42 particles with the inverse-cube repulsion 1/r³ in a periodic 2D cell

42 identical classical particles lie in a periodic cell of area 42, which is a square. They and their images interact by v(r) = 1/r³. Enclose e₀, the least value of the energy per particle e.

Bounds, including those on the frustration, are rounded outwards (lower ones down, upper ones up). Gaps come from the printed bounds.

The edges are 6.481, 6.481, and the wave exp(2πik·x) with indices (n₁ n₂) has k² = q/42, where q = n₁² + n₂². Take Ewald's split v = s + w with s = ∫ exp(−τr²) τ^(1/2) dτ/Γ(3/2) over τ > π, and let a hat denote the Fourier transform. Then e = b + ½ Σ s(r) + ½ Σ m ŵ(k). The first sum is over a particle's partners and images, averaged over particles, and the second over k ≠ 0, with m = |Σ exp(2πik·x)|²/1764. The constant is b = [ŵ(0) − w(0)]/2 = 4.18879. Both sums are nonnegative, so e₀ ≥ 4.188.

A Bravais lattice fits if its reciprocal basis has integer indices with determinant ±42. The best found are:
basis | q | first three r (partners) | ½ Σ s | ½ Σ m ŵ | e, at most
(3 −6) (7 0) | 45, 49 | 1.035 (2), 1.08 (2), 1.113 (2) | 0.1592 | 0.1044 | 4.4524
(2 −6) (7 0) | 40, 49 | 0.976 (2), 1.08 (2), 1.205 (2) | 0.1861 | 0.1184 | 4.4933
(5 −4) (3 6) | 41, 45 | 0.988 (2), 1.035 (2), 1.272 (2) | 0.19084 | 0.12113 | 4.5008
(2 6) (6 −3) | 40, 45 | 0.976 (2), 1.035 (2), 1.318 (2) | 0.1999 | 0.1259 | 4.5146
None of 304 numerical descents beats the first.

Following Delsarte and Yudin, move a function g(x) = Σ g_k cos(2πk·x)/42 from the first sum to the second. Both stay nonnegative if g lies below s summed over images and g_k ≥ −ŵ(k), and the bound rises by [g₀ − g(0)]/2. Linear programs find g, and Taylor bounds on boxes prove the inequality. Gaps are relative to the 0.264 between b and the upper bound. Unused waves have g_k = 0, so their ½ Σ m ŵ is dropped, which is listed for the best trial on the same scale. The relaxed (dual) optimum can give an unused wave an impossible m ≤ −0.002, and the first with k² < 5.5 is named.
q up to | waves | lower bound | gap | dropped | violated | seconds
13 | 44 | 4.221 | 88% | 40% | m(4 0) = −0.21 | 0.2
26 | 88 | 4.308 | 55% | 40% | m(5 2) = −0.34 | 0.3
45 | 144 | 4.339 | 43% | 22% | m(7 3) = −0.067 | 0.4
90 | 292 | 4.4455 | 2.6% | under 0.1% | m(9 4) = −0.32 | 0.7
137 | 436 | 4.4489 | 1.3% | under 0.1% | m(12 3) = −0.024 | 1.4
208 | 664 | 4.4491 | 1.3% | under 0.1% | m(14 4) = −0.16 | 1.7
So 4.4491 ≤ e₀ ≤ 4.4524.

Some waves of the best certificate, with m averaged over those related by symmetry (uncertified; 0 means zero within the solvers' tolerance):
indices | number | q | k | ŵ | ŵ + g_k | m, relaxed | m, trial
(1 0) | 4 | 1 | 0.154 | 7.40 | 8.07 | 0 | 0
(1 1) | 4 | 2 | 0.218 | 5.79 | 6.38 | 0 | 0
(2 0) | 4 | 4 | 0.309 | 3.97 | 4.43 | 0 | 0
(5 2) | 8 | 29 | 0.831 | 0.214 | 0.125 | 0 | 0
(4 4) | 4 | 32 | 0.873 | 0.159 | 0.0742 | 0 | 0
(5 3) | 8 | 34 | 0.900 | 0.131 | 0.0484 | 0 | 0
(6 0) | 4 | 36 | 0.926 | 0.109 | 0.0297 | 0 | 0
(6 1) | 8 | 37 | 0.939 | 0.0987 | 0.024 | 0 | 0
(6 2) | 8 | 40 | 0.976 | 0.0745 | 0.0084 | 0 | 0
(5 4) | 8 | 41 | 0.988 | 0.0679 | 0.0053 | 0 | 0
(6 3) | 8 | 45 | 1.035 | 0.0469 | 0 | 0.24 | 0.25
(7 0) | 4 | 49 | 1.080 | 0.0326 | 0 | 0.26 | 0.50
(5 5) | 4 | 50 | 1.091 | 0.0298 | 0 | 0.11 | 0
(7 1) | 8 | 50 | 1.091 | 0.0298 | 0 | 0.13 | 0
(6 4) | 8 | 52 | 1.113 | 0.0249 | 0 | 0.18 | 0.25
(7 2) | 8 | 53 | 1.123 | 0.0227 | 0 | 0.024 | 0
(7 3) | 8 | 58 | 1.175 | 0.0146 | 0.0042 | 0 | 0
(6 5) | 8 | 61 | 1.205 | 0.0112 | 0.0087 | 0 | 0
(8 0) | 4 | 64 | 1.234 | 0.00860 | 0.0091 | 0 | 0
(7 4) | 8 | 65 | 1.244 | 0.00788 | 0.010 | 0 | 0
Over all waves, and from unrounded values, the trial's ½ Σ (ŵ + g_k) m is under 1% of the gap, and its pairs' s − g is the rest.

The infinite triangular crystal has e = 4.44637. This cell provably frustrates it, by between 0.0027 and 0.0061 per particle.